Ground-state phase diagram of the 3-state Potts model on the Shastry–Sutherland lattice

The infinite Shastry–Sutherland lattice has sites (1,−2), (−2,−1), (2,1), (−1,2), repeated with periods (6,0) and (0,6), with metric R² = x² + y². Each site has one of 3 colours s, and H = Σ J δ(sᵢ, sⱼ), counting each pair once, with couplings labelled by symmetry class.

class | R² | example | pairs per site
1 | 8 | (4,−1) to (2,1) | 1/2
2 | 10 | (2,1) to (−1,2) | 2
9′ | 72 | (−5,−2) to (1,4) | 1

Bound the ground-state energy per site, E₀, for all real J₁, J₂ and J₉′.

With spatial averages P = ⟨δ(sᵢ, sⱼ)⟩, the energy per site is E = (1/2)J₁P₁ + 2J₂P₂ + J₉′P₉′. An inequality that holds in every state of a small cluster can be averaged over all the cluster's symmetry images. That makes it a linear constraint on these moments in any configuration, periodic or not. Below, a, b, c, … are the values on a cluster's sites, in order, and brackets give the classes of their pairs.

On the triangle a (2,1), b (−1,2), c (1,4) [bc in class 1; ab, ac in 2], weights −1, 1, 1 give ⟨Σ N²⟩ = 3 + 2P₁ − 4P₂ ≥ 1, or L₁ = 1 + P₁ − 2P₂ ≥ 0. Here N is the total weight of the sites of one colour, and 3 integers with a given sum have the least Σ N² when as equal as possible.
On the 4-site cluster a (4,−1), b (2,1), c (−1,2), d (−2,5) [ab in 1; bc, cd in 2; da in 9′], one of a = b, b = c, c = d, d ≠ a must fail. Their failure rates obey (1 − P₁) + 2(1 − P₂) + (P₉′) ≥ 1, or L₂ = 2 − P₁ − 2P₂ + P₉′ ≥ 0.
On (4,−1), (2,1), (−2,5) [ab in 1; bc in a further class 4, with R² = 32; ac in 9′], weights 1, 1, −1 give ⟨Σ N²⟩ = 3 + 2P₁ − 2P₉′ − 2P₄ ≥ 1, or 1 + P₁ − P₉′ − P₄ ≥ 0. On the rhombus a (1,−2), b (4,−1), c (2,1), d (5,2) [bc in 1; ab, ac, bd, cd in 2; ad in 4], unit weights give ⟨Σ N²⟩ = 4 + 2P₁ + 8P₂ + 2P₄ ≥ 4+1+1, or −1 + P₁ + 4P₂ + P₄ ≥ 0. Adding these two cancels P₄ and leaves L₃ = 2P₁ + 4P₂ − P₉′ ≥ 0.

These, with the obvious P₁ ≥ 0, 1 − P₁ ≥ 0, P₂ ≥ 0, P₉′ ≥ 0 and 1 − P₉′ ≥ 0, enclose a polytope with 10 vertices. As E is linear, its least value at a vertex bounds E₀ from below.

vertex | k with Lₖ = 0 | P₁ | P₂ | P₉′ | E
I | 1, 2 | 1 | 1 | 1 | (J₁ + 4J₂ + 2J₉′)/2
II | – | 1 | 0 | 1 | (J₁ + 2J₉′)/2
III | 3 | 1/2 | 0 | 1 | (J₁ + 4J₉′)/4
IV | 1 | 0 | 1/2 | 1 | J₂ + J₉′
V | 3 | 0 | 1/4 | 1 | (J₂ + 2J₉′)/2
VI | 2 | 1 | 1/2 | 0 | (J₁ + 2J₂)/2
VII | 1, 2 | 1/2 | 3/4 | 0 | (J₁ + 6J₂)/4
VIII | 1 | 0 | 1/2 | 0 | J₂
IX | – | 1 | 0 | 0 | J₁/2
X | 3 | 0 | 0 | 0 | 0

Periodic structures realize these:
I: colour 1 everywhere.
II: colour 1 where x ≡ 0 mod 2; otherwise colour 2 (4-site cell).
III: colour 1 where x − y ≡ 1 mod 3; colour 2 for 2; otherwise colour 3 (4-site cell).
IV: colour 1 where x ≡ 1 mod 3; otherwise colour 2 (4-site cell).
V: colour 1 where x ≡ 2 mod 6; colour 2 for 5; otherwise colour 3 (4-site cell).
VI: colour 1 where y ≡ 1, 8, 10, 11 mod 12; otherwise colour 2 (8-site cell).
VII: colour 1 where y ≡ 1, 2, 4, 5 mod 12; otherwise colour 2 (8-site cell).
VIII: colour 1 where y ≡ 4, 5 mod 12; colour 2 for 7, 8, 11; otherwise colour 3 (8-site cell).
IX: colour 1 where y ≡ 1, 8 mod 9; colour 2 for 5, 7; otherwise colour 3 (12-site cell).
X: colour 1 where y ≡ 1, 5 mod 9; colour 2 for 2, 7; otherwise colour 3 (12-site cell).

As all 10 are realized, the bound is always exact. A realized vertex is a ground state wherever no adjacent vertex (in brackets) is lower, for example:
IV: J₁ + 2J₂ ≥ 0 (I), J₂ ≤ 0 (V), J₉′ ≤ 0 (VIII).
V: J₁ ≥ 2J₂ (III), J₂ ≥ 0 (IV), J₂ + 2J₉′ ≤ 0 (X).
VI: J₂ + J₉′ ≥ 0 (I), 2J₂ ≥ J₁ (VII), J₂ ≤ 0 (IX).
VII: J₁ + 2J₂ + 4J₉′ ≥ 0 (I), J₁ ≥ 2J₂ (VI), J₁ + 2J₂ ≤ 0 (VIII).
VIII: J₉′ ≥ 0 (IV), J₁ + 2J₂ ≥ 0 (VII), J₂ ≤ 0 (X).
IX: J₉′ ≥ 0 (II), J₂ ≥ 0 (VI), J₁ ≤ 0 (X).
X: J₁ + 4J₉′ ≥ 0 (III), J₂ + 2J₉′ ≥ 0 (V), J₂ ≥ 0 (VIII), J₁ ≥ 0 (IX).

The last table starts from the box in which each moment has its own range, and admits the Lₖ by cluster size. It counts the region's vertices and those that a structure realizes. The searches whose results were kept took 0.02 s, with candidate clusters and inequalities already listed.

inequalities | vertices | realized | relative volume
none | 8 | 4 | 1.45
up to 3 sites | 8 | 6 | 1.09
up to 4 sites | 10 | 10 | 1.00